Exactly solvable pieces for the SU(3) Heisenberg model on the kagome lattice with bonds across the hexagons, J = (1/3, 1)

SU(3) spins, each with three colours, sit on the infinite kagome lattice with bonds across the hexagons. Its 2D cell has three sites (A1 to A3), and A2(0,1) is A2 shifted by (0,1) cells. Each cell's nine bonds form two symmetry classes:
class 1, J₁ = 1/3: A1–A2, A1–A2(0,1), A1–A3, A1–A3(−1,1), A2–A3, A2–A3(−1,0) (making a connected net)
class 2, J₂ = 1: A1–A1(1,0), A2–A2(1,−1), A3–A3(0,1) (diameters of the hexagons, making chains)
H = Σ J Pᵢⱼ counts each bond once, and Pᵢⱼ swaps two sites' colours. Bound the ground-state energy per site, e.

Decimal bounds are rounded outwards (lower ones down, upper ones up). Gaps and percentages come from the printed numbers.

Let pₖ be the mean of ⟨P⟩ over class k. The classes have 2 and 1 bonds per site, so e = (2/3)p₁ + p₂. An operator inequality on a small piece, averaged over its symmetry copies, constrains p₁ and p₂ in any state. Minimizing e under such constraints gives a lower bound. A piece's sites are numbered as listed. The sum C of all swaps within a set equals Σ (column − row) over the boxes of its Young diagram, which has at most three rows, and subsets' diagrams combine by the Littlewood–Richardson rule. Diagrams are given by row lengths, in the order of the C terms.

Single bonds allow −1 ≤ p₁, p₂ ≤ 1, so e ≥ −5/3, with the optimum p = (−1, −1).

Stars.
(a) On the three-arm star {A1, A2, A1(1,0), A1(−1,0)}, P₁₂+P₁₃+P₁₄ = C(1…4) − C(2…4) has minimum −2, at [2,1,1] [2,1] (C = −2, 0), and next −1, at [3,1] [3] (C = 2, 3). Its bonds 1–2 (class 1) and 1–3, 1–4 (class 2) give p₁ + 2p₂ ≥ −2, which the last optimum's −3 violates.
(b) On the four-arm star {A1, A2, A3, A1(1,0), A1(−1,0)}, P₁₂+P₁₃+P₁₄+P₁₅ = C(1…5) − C(2…5) has minimum −2, at [2,2,1] [2,2] (C = −2, 0) and [3,1,1] [3,1] (C = 0, 2), and next −1, at [4,1] [4] (C = 5, 6). Its bonds 1–2, 1–3 (class 1) and 1–4, 1–5 (class 2) give 2p₁ + 2p₂ ≥ −2, which the last optimum's −4 violates.
By (a) and (b), e = (1/3)(p₁ + 2p₂) + (1/6)(2p₁ + 2p₂) ≥ −2/3 − 1/3 = −1, now at p = (0, −1).

Simplices gain nothing, as p = (0, −1) still satisfies the one inequality kept for these pieces: 3p₁ ≥ −3, from equal weights on the triangle {A1, A2, A3}.

Complete multipartite pieces.
(c) On the square {A1, A2(1,0), A1(1,0), A2(0,1)} (opposite corners first), P₁₃+P₁₄+P₂₃+P₂₄ = C(1…4) − C(3,4) − C(1,2) has minimum −2, at [2,1,1] [2] [1,1] (C = −2, 1, −1) and [2,2] [2] [2] (C = 0, 1, 1), up to swapping like groups of sites, and next 0, for example at [2,1,1] [1,1] [1,1] (C = −2, −1, −1). Its bonds 1–4, 2–3 (class 1) and 1–3, 2–4 (class 2) give 2p₁ + 2p₂ ≥ −2, which the last optimum's −2 just meets.
They gain nothing, as p = (0, −1) still satisfies all 3 inequalities kept for these pieces. The others are 3p₁ + p₂ ≥ −2, from equal weights on the square {A1, A2(1,0), A3, A1(1,0)} (opposite corners first); and 6p₁ + 3p₂ ≥ −3, from equal weights on the complete bipartite graph of 3 + 3 sites {A1, A2(1,0), A3(0,1), A3, A1(1,0), A2(0,1)}.

Pieces with weighted inner bonds gain nothing, as p = (0, −1) still satisfies all 5 inequalities kept for these pieces, which aren't listed here.

Trial states give upper bounds.
A group of n sites, antisymmetrized in n colours, has P = −1 inside. Between groups of n and m sites with s colours in common, ⟨P⟩ = s/(nm).
Colour {A1, A1(1,0)} with 1,2, {A2, A2(1,−1)} with 1,3, {A3, A3(0,−1)} with 1,2, {A1(0,1), A1(−1,1)} with 2,3, {A2(1,0), A2(0,1)} with 1,3 and {A3(0,1), A3(0,2)} with 2,3, and repeat by (2,−2) and (1,1). Then p₁ = (20 × 1/4 + 4 × 1/2)/24 = 7/24 and p₂ = (6 × (−1) + 4 × 1/4 + 2 × 1/2)/12 = −1/3, so e ≤ −5/36 < −0.1388.
Colour {A1, A1(−1,0), A1(−2,0)} with 1,2,3, {A2, A2(1,−1), A2(−1,1)} with 1,2,3 and {A3, A3(0,1), A3(0,−1)} with 1,2,3, and repeat by (1,1) and (1,−2). Then p₁ = 1/3 and p₂ = (6 × (−1) + 3 × 1/3)/9 = −5/9, so e ≤ −1/3 < −0.3333.
Random colours have e = 5/9, and the second state gains 8/9 on that.

Each row keeps the pieces above it, except in the last column. Gaps run from the exact fractions above to the −1/3 of the second state, relative to that gain.
pieces added | inequalities kept for these pieces (the strongest for each left side) | e ≥ | gap | e ≥ from these and single bonds
single bonds | 4 | −1.6667 | 150% | −1.6667
stars | 6 | −1.0000 | 75% | −1.0000
simplices | 1 | −1.0000 | 75% | −1.6667
complete multipartite pieces | 3 | −1.0000 | 75% | −1.0000
pieces with weighted inner bonds | 5 | −1.0000 | 75% | −1.6667
The last column also rests on:
  for complete multipartite pieces, e = (1/3)p₂ + (1/3)(2p₁ + 2p₂) ≥ −1/3 − 2/3 = −1
Of the inequalities kept in all rows together, nine aren't printed above, as no bound in the table needs them.

So −1.0000 ≤ e ≤ −0.3333. The second state leaves slack 11/9 in (a) and 14/9 in (b). Multiplied by 1/3 and 1/6, that is 61% and 39% of the gap of 2/3. With e ≤ −1/3, single bonds and the lettered inequalities force p₂ ≤ 0.334.

Varying J₁ alone also uses:
  4p₁ ≥ −2, from equal weights on the four-arm star {A1, A2, A3, A2(0,1), A3(−1,1)}
  4p₁ + 2p₂ ≥ −2, from equal weights on the six-arm star {A1, A2, A3, A1(1,0), A1(−1,0), A2(0,1), A3(−1,1)}
The bound is then a broken line:
J₁ | optimal p | e ≥
0 to 1 | (0, −1) | −1
1 to 2 | (−1/2, 0) | −J₁